Lower bounds from spin-reflection positivity for a C₁₃H₁₁ radical with two hexagons in the Pariser–Parr–Pople model

The molecule is C₁₃H₁₁, with the SMILES [CH2]c1cccc2cccc(C=C)c12. Its 13 carbons, numbered in that order, have one π orbital each, and the 14 bonds are 1–2–…–12, 2–13, 6–13 and 10–13. The Hamiltonian is H = −t Σ hᵢⱼ + U Σ nᵢ↑nᵢ↓ + Σ Vᵢⱼ(nᵢ − 1)(nⱼ − 1), where hᵢⱼ = Σσ (c†ᵢσ cⱼσ + h.c.) hops along a bond. Here t = 2.4 eV and U = 11.26 eV. The geometry is idealized as flat, with bonds of 1.4 Å, regular rings, radial bonds from the rings and 120° angles in the chains; 13–10–11–12 is trans. The last sum has each pair of atoms once. At r Å apart, Vᵢⱼ is Ohno's form U/√(1 + (Ur/14.4)²) rounded to 0.01 eV, which at the shortest distances gives 7.59 eV at 1.40 Å, 5.25 eV at 2.425 Å and 4.68 eV at 2.80 Å.

E(M) is the lowest energy of this finite lattice model with 13 π electrons and Sᶻ = M, that is, with total spin at least M. We certify these energies and the spin gap.

Bounds are rounded outwards (lower ones down, upper ones up), unless marked ≈. Differences and percentages come from the printed numbers.

Atoms 1, 3, 5, 7, 9, 11 and 13 form one sublattice, against six in the other, and we start from half the difference, M = 1/2. Exchange particles and holes for the down spins, with a sign on one sublattice. A state becomes a 1716×1716 matrix W, indexed by the occupations a of seven up electrons and b of seven down holes. H acts as L(W) = TW + WT + D∘W, where T is the spinless hopping, ∘ multiplies entries, and D(a, b) = ½Σᵢⱼ Vᵢⱼ(aᵢ − bᵢ)(aⱼ − bⱼ) with Vᵢᵢ = 11.26 eV. Moving one electron from atom 1 to 2 costs D = 11.26 − 7.59 = 3.67 eV. The matrix V has no eigenvalue below 1.55 eV, so the cross term −a·Vb is minus a Gram matrix.

Replacing a Hermitian W by |W| can't raise that term and changes no other, so some lowest state has W₀ ⪰ 0 (Lieb). If W ≻ 0 and L(W) ⪰ eW, then E(1/2) tr(W₀W) = tr(W₀L(W)) ≥ e tr(W₀W). This matrix form of Barta's bound needs only 1716×1716 factorizations for 2,944,656 amplitudes. The Hückel levels are ±5.773, ±4.251, ±3.727, ±2.755, ±2.400, ±1.413 and 0 eV. W = 1 has L(W) = 2T, so the lowest seven give e ≈ 2×(−20.319) = −40.638 eV. The best determinant found gives −27.72706 eV and a converged Lanczos vector −29.43664 eV. Errors below are measured from the latter, as shares of the correlation energy between the two, 1.70958 eV.

The matrix exp(−βT) is a projected spin-density-wave state, and multiplying its entries by exp(−gD), a Jastrow factor, keeps it positive (β and g are in 1/eV). With tr W² = 1 and δ = 10⁻⁷ added to the diagonal, the largest e and the Rayleigh quotient bracket E(1/2) (a dash is below −100):

β | g = 0 | g = 0.05 | g = 0.07
0.5 | [–, −27.8] | [−33.3, −28.2] | [−30.6, −28.1]
1 | [–, −27.5] | [−64, −29.00] | [−47, −29.19]
3 | [–, −27.2] | [–, −28.86] | [–, −29.13]

The best lower bound here, at β = 0.5 and g = 0.07, errs by 68%, and the best upper bound, at β = 1 and g = 0.07, by 14%. The latter state's own lower bound is worse than that of W = 1. Lanczos vectors grown from W = 1 needn't be positive, so δ is tuned for their lower bounds.

steps | least eigenvalue of W | δ | E(1/2) ≥ | error | E(1/2) ≤ | error
8 | −0.01 | 0.1 | −31.23 | 105% | −28.304 | 66%
16 | −0.003 | 0.1 | −34.75 | 311% | −29.415 | 1.3%
32 | −3×10⁻⁵ | 3×10⁻⁴ | −29.82 | 22% | −29.43663 | 0.00058%

After 111 Lanczos steps, W's eigenvalues begin 0.926, 0.176, 0.170, 0.121 and 0.109, and 42 of the 1716 are below 10⁻⁷. With δ = 10⁻⁹ it proves −29.43665 ≤ E(1/2) ≤ −29.43664 eV, in 34 s. Other sectors go the same way.

M | size of W | free electrons | E(M) ≥ | E(M) ≤ | E(M) − E(M − 1)
1/2 | 1716 | −40.638 | −29.4367 | −29.4366 | –
3/2 | 1287 | −37.812 | −27.1751 | −27.1750 | [2.2615, 2.2617]
5/2 | 715 | −33.012 | −23.3552 | −23.3551 | [3.8198, 3.8200]
7/2 | 286 | −27.502 | −19.1218 | −19.1217 | [4.2333, 4.2335]
9/2 | 78 | −20.048 | −13.6620 | −13.6619 | [5.4597, 5.4599]
11/2 | 13 | −11.546 | −7.7483 | −7.7482 | [5.9136, 5.9138]
13/2 | 1 | 0.000 | 0.0000 | 0.0000 | [7.7482, 7.7483]

So the ground state is a doublet, and the lowest state of higher spin is 2.2615 to 2.2617 eV above it, against 2.826 eV for free electrons.